Bazley against Temple for masses 3, 1 and 50 and charges −1/2, −1 and 6

In the 3D continuum (ħ = 1), three particles with masses 3, 1 and 50 and charges −1/2, −1 and 6 have
H = p₁²/6 + p₂²/2 + p₃²/100 + 1/(2r₁₂) − 3/r₁₃ − 6/r₂₃.
E is the bottom of the spectrum at zero total momentum.

Final and intermediate bounds are rounded outwards (lower ones down, upper ones up), with the masses around a fixed centre rounded up. Gaps come from the printed bounds.

1. Bazley's projection. Since p₃² = (p₁ + p₂)² = p₁²/3 − p₂²/2 + (3/2)((2/3)p₁ + p₂)², the kinetic energy is at least that of masses 2.95 and 1.02 around a fixed centre. Without 1/(2r₁₂) the ground state is exp(−8.85r₁₃ − 6.12r₂₃), at −13.275 − 18.36 = −31.635, and the next level is 9.95625 higher. That alone gives E ≥ −31.635. The bare ground state has ⟨r₁₂⟩ = 3/17.7 + 3/12.24 − (3·8.85² + 7·8.85·6.12 + 3·6.12²)/(2·14.97³) ≤ 0.3064, so by Cauchy–Schwarz 1/(2r₁₂) is at least (1/2)/0.3064 times its projector. That lifts this one state and leaves the next level where it is.
E ≥ −31.635 + min((1/2)/0.3064, 9.95625) ≥ −30.004. It also shows that H's second level is at least −21.679.

2. Unscreened exponents. For ψ = exp(−8.49r₁₃ − 5.88r₂₃),
Hψ/ψ = −30.367095 − 0.0002/r₁₃ − 0.0024/r₂₃ + 1/(2r₁₂) − 0.998424·cos θ, with θ the angle at 3.
1/r₁₃ has mean and standard deviation 8.49, and 1/r₂₃ has 5.88; cos θ has mean 0 and variance 1/3. These are independent. Particle 2's cloud has the potential 1/r − (5.88 + 1/r)e^(−11.76r), and ⟨1/r₁₂²⟩ = ∫k dk/((1 + k²/288.3204)(1 + k²/138.2976))².
⟨1/r₁₂⟩ = 8.49·5.88·(8.49² + 3·8.49·5.88 + 5.88²)/14.37³ ≈ 4.31383
⟨1/r₁₂²⟩ = 2·49.9212²·106.6545/37.5057² − 8·49.9212⁴·ln(8.49/5.88)/37.5057³ ≈ 31.9696, so Var(1/r₁₂) ≈ 13.360
⟨1/(r₁₂r₁₃)⟩ = 8.49²·5.88·20.25/14.37² ≈ 41.5627, so their covariance is about 4.9383
⟨1/(r₁₂r₂₃)⟩ = 5.88²·8.49·22.86/14.37² ≈ 32.4956, so their covariance is about 7.1303
⟨cos θ/r₁₂⟩ = 49.9212²/14.37³ ≈ 0.83985
H's mean is −30.367095 − 0.0002·8.49 − 0.0024·5.88 + (1/2)·4.31383, between −28.226 and −28.225, so E ≤ −28.225. Its variance, about (0.0002·8.49)² + (0.0024·5.88)² + 0.998424²/3 + (1/4)·13.360 − 0.0002·4.9383 − 0.0024·7.1303 − 0.998424·0.83985, is at most 2.816.
Temple's inequality, mean − variance/(second level − mean), gives E ≥ −28.226 − 2.816/(28.225 − 21.679) ≥ −28.657.

3. Screened exponents. For ψ = exp(−8.2r₁₃ − 5.7r₂₃),
Hψ/ψ = −853469/30000 − 77/(750r₁₃) − 0.186/r₂₃ + 1/(2r₁₂) − 0.9348·cos θ.
1/r₁₃ has mean and standard deviation 8.2, and 1/r₂₃ has 5.7.
⟨1/r₁₂⟩ = 8.2·5.7·(8.2² + 3·8.2·5.7 + 5.7²)/13.9³ ≈ 4.176044
⟨1/r₁₂²⟩ = 2·46.74²·99.73/34.75² − 8·46.74⁴·ln(8.2/5.7)/34.75³ ≈ 29.95605, so Var(1/r₁₂) ≈ 12.517
⟨1/(r₁₂r₁₃)⟩ = 8.2²·5.7·19.6/13.9² ≈ 38.88025, so their covariance is about 4.6367
⟨1/(r₁₂r₂₃)⟩ = 5.7²·8.2·22.1/13.9² ≈ 30.47377, so their covariance is about 6.6703
⟨cos θ/r₁₂⟩ = 46.74²/13.9³ ≈ 0.81345
H's mean is −853469/30000 − (77/750)·8.2 − 0.186·5.7 + (1/2)·4.176044, between −28.264 and −28.263, so E ≤ −28.263. Its variance, about ((77/750)·8.2)² + (0.186·5.7)² + 0.9348²/3 + (1/4)·12.517 − (77/750)·4.6367 − 0.186·6.6703 − 0.9348·0.81345, is at most 2.777.
Temple's inequality gives E ≥ −28.264 − 2.777/(28.263 − 21.679) ≥ −28.686.

4. Retuned exponents, aimed at Temple's bound. For ψ = exp(−8.4r₁₃ − 5.8r₂₃),
Hψ/ψ = −29.622 − 0.032/r₁₃ − 0.084/r₂₃ + 1/(2r₁₂) − 0.9744·cos θ.
1/r₁₃ has mean and standard deviation 8.4, and 1/r₂₃ has 5.8.
⟨1/r₁₂⟩ = 8.4·5.8·(8.4² + 3·8.4·5.8 + 5.8²)/14.2³ ≈ 4.25998
⟨1/r₁₂²⟩ = 2·48.72²·104.2/36.92² − 8·48.72⁴·ln(8.4/5.8)/36.92³ ≈ 31.1796, so Var(1/r₁₂) ≈ 13.032
⟨1/(r₁₂r₁₃)⟩ = 8.4²·5.8·20/14.2² ≈ 40.5919, so their covariance is about 4.8081
⟨1/(r₁₂r₂₃)⟩ = 5.8²·8.4·22.6/14.2² ≈ 31.6714, so their covariance is about 6.9635
⟨cos θ/r₁₂⟩ = 48.72²/14.2³ ≈ 0.82899
H's mean is −29.622 − 0.032·8.4 − 0.084·5.8 + (1/2)·4.25998, between −28.249 and −28.248, so E ≤ −28.248. Its variance, about (0.032·8.4)² + (0.084·5.8)² + 0.9744²/3 + (1/4)·13.032 − 0.032·4.8081 − 0.084·6.9635 − 0.9744·0.82899, is at most 2.338.
Temple's inequality gives E ≥ −28.249 − 2.338/(28.248 − 21.679) ≥ −28.605.

Result: −28.605 ≤ E ≤ −28.263. Relative to the trial state's total binding, 28.263, the gaps are 11.9% (no repulsion), 6.2% (Bazley), 1.4% (Temple, unscreened exponents), 1.5% (Temple, screened exponents) and 1.2% (Temple, retuned exponents). A large basis gives −28.278 (uncertified), 0.327 above the lower bound and 0.015 below the upper. By Eckart's inequality, the ground state's weight in exp(−8.2r₁₃ − 5.7r₂₃) is at least (28.263 − 21.679)/(28.605 − 21.679) ≥ 0.950.

Second case. Three particles with masses 3, 1 and 50 and charges −3/4, −1 and 6 have
H = p₁²/6 + p₂²/2 + p₃²/100 + 3/(4r₁₂) − 9/(2r₁₃) − 6/r₂₃.

1. Bazley's projection. Since p₃² = (p₁ + p₂)² = p₁²/2 − p₂² + 2((1/2)p₁ + p₂)², the kinetic energy is at least that of masses 2.92 and 1.03 around a fixed centre. Without 3/(4r₁₂) the ground state is exp(−13.14r₁₃ − 6.18r₂₃), at −29.565 − 18.54 = −48.105, and the next level is 13.905 higher. That alone gives E ≥ −48.105. The bare ground state has ⟨r₁₂⟩ = 3/26.28 + 3/12.36 − (3·13.14² + 7·13.14·6.18 + 3·6.18²)/(2·19.32³) ≤ 0.2737, so by Cauchy–Schwarz 3/(4r₁₂) is at least (3/4)/0.2737 times its projector.
E ≥ −48.105 + min((3/4)/0.2737, 13.905) ≥ −45.365. It also shows that H's second level is at least −34.2.

2. Unscreened exponents. For ψ = exp(−12.7r₁₃ − 5.88r₂₃),
Hψ/ψ = −34595633/750000 − 19/(1500r₁₃) − 0.0024/r₂₃ + 3/(4r₁₂) − 1.49352·cos θ, with θ the angle at 3.
1/r₁₃ has mean and standard deviation 12.7, and 1/r₂₃ has 5.88; cos θ has mean 0 and variance 1/3. These are independent. Particle 2's cloud has the potential 1/r − (5.88 + 1/r)e^(−11.76r), and ⟨1/r₁₂²⟩ = ∫k dk/((1 + k²/645.16)(1 + k²/138.2976))².
⟨1/r₁₂⟩ = 12.7·5.88·(12.7² + 3·12.7·5.88 + 5.88²)/18.58³ ≈ 4.888571
⟨1/r₁₂²⟩ = 2·74.676²·195.8644/126.7156² − 8·74.676⁴·ln(12.7/5.88)/126.7156³ ≈ 41.89222, so Var(1/r₁₂) ≈ 17.994
⟨1/(r₁₂r₁₃)⟩ = 12.7²·5.88·24.46/18.58² ≈ 67.19699, so their covariance is about 5.1121
⟨1/(r₁₂r₂₃)⟩ = 5.88²·12.7·31.28/18.58² ≈ 39.78631, so their covariance is about 11.042
⟨cos θ/r₁₂⟩ = 74.676²/18.58³ ≈ 0.86941
H's mean is −34595633/750000 − (19/1500)·12.7 − 0.0024·5.88 + (3/4)·4.888571, between −42.637 and −42.636, so E ≤ −42.636. Its variance, about ((19/1500)·12.7)² + (0.0024·5.88)² + 1.49352²/3 + (9/16)·17.994 − 0.019·5.1121 − 0.0036·11.042 − 2.24028·0.86941, is at most 8.807.
Temple's inequality, mean − variance/(second level − mean), gives E ≥ −42.637 − 8.807/(42.636 − 34.2) ≥ −43.681.

3. Screened exponents. For ψ = exp(−12.6r₁₃ − 5.4r₂₃),
Hψ/ψ = −42.9192 − 0.048/r₁₃ − 0.492/r₂₃ + 3/(4r₁₂) − 1.3608·cos θ.
1/r₁₃ has mean and standard deviation 12.6, and 1/r₂₃ has 5.4.
⟨1/r₁₂⟩ = 12.6·5.4·(12.6² + 3·12.6·5.4 + 5.4²)/18³ = 4.5738
⟨1/r₁₂²⟩ = 2·68.04²·187.92/129.6² − 8·68.04⁴·ln(12.6/5.4)/129.6³ ≈ 36.8536, so Var(1/r₁₂) ≈ 15.934
⟨1/(r₁₂r₁₃)⟩ = 12.6²·5.4·23.4/18² = 61.9164, so their covariance is about 4.2865
⟨1/(r₁₂r₂₃)⟩ = 5.4²·12.6·30.6/18² = 34.7004, so their covariance is about 10.002
⟨cos θ/r₁₂⟩ = 68.04²/18³ = 0.7938
H's mean is −42.9192 − 0.048·12.6 − 0.492·5.4 + (3/4)·4.5738, between −42.751 and −42.750, so E ≤ −42.750. Its variance, about (0.048·12.6)² + (0.492·5.4)² + 1.3608²/3 + (9/16)·15.934 − 0.072·4.2865 − 0.738·10.002 − 2.0412·0.7938, is at most 7.695.
Temple's inequality gives E ≥ −42.751 − 7.695/(42.750 − 34.2) = −43.651.

4. Retuned exponents, aimed at Temple's bound. For ψ = exp(−12.7r₁₃ − 5.6r₂₃),
Hψ/ψ = −266929/6000 − 19/(1500r₁₃) − 0.288/r₂₃ + 3/(4r₁₂) − 1.4224·cos θ.
1/r₁₃ has mean and standard deviation 12.7, and 1/r₂₃ has 5.6.
⟨1/r₁₂⟩ = 12.7·5.6·(12.7² + 3·12.7·5.6 + 5.6²)/18.3³ ≈ 4.7116737
⟨1/r₁₂²⟩ = 2·71.12²·192.65/129.93² − 8·71.12⁴·ln(12.7/5.6)/129.93³ ≈ 39.036329, so Var(1/r₁₂) ≈ 16.8365
⟨1/(r₁₂r₁₃)⟩ = 12.7²·5.6·23.9/18.3² ≈ 64.460132, so their covariance is about 4.62188
⟨1/(r₁₂r₂₃)⟩ = 5.6²·12.7·31/18.3² ≈ 36.867127, so their covariance is about 10.4818
⟨cos θ/r₁₂⟩ = 71.12²/18.3³ ≈ 0.825335
H's mean is −266929/6000 − (19/1500)·12.7 − 0.288·5.6 + (3/4)·4.7116737, between −42.729 and −42.728, so E ≤ −42.728. Its variance, about ((19/1500)·12.7)² + (0.288·5.6)² + 1.4224²/3 + (9/16)·16.8365 − 0.019·4.62188 − 0.432·10.4818 − 2.1336·0.825335, is at most 6.396.
Temple's inequality gives E ≥ −42.729 − 6.396/(42.728 − 34.2) = −43.479.

Result: −43.479 ≤ E ≤ −42.750. Relative to the trial state's total binding, 42.750, the gaps are 12.5% (no repulsion), 6.1% (Bazley), 2.2% (Temple, unscreened exponents), 2.1% (Temple, screened exponents) and 1.7% (Temple, retuned exponents). A large basis gives −42.773 (uncertified). By Eckart's inequality, the ground state's weight in exp(−12.6r₁₃ − 5.4r₂₃) is at least (42.750 − 34.2)/(43.479 − 34.2) ≥ 0.921.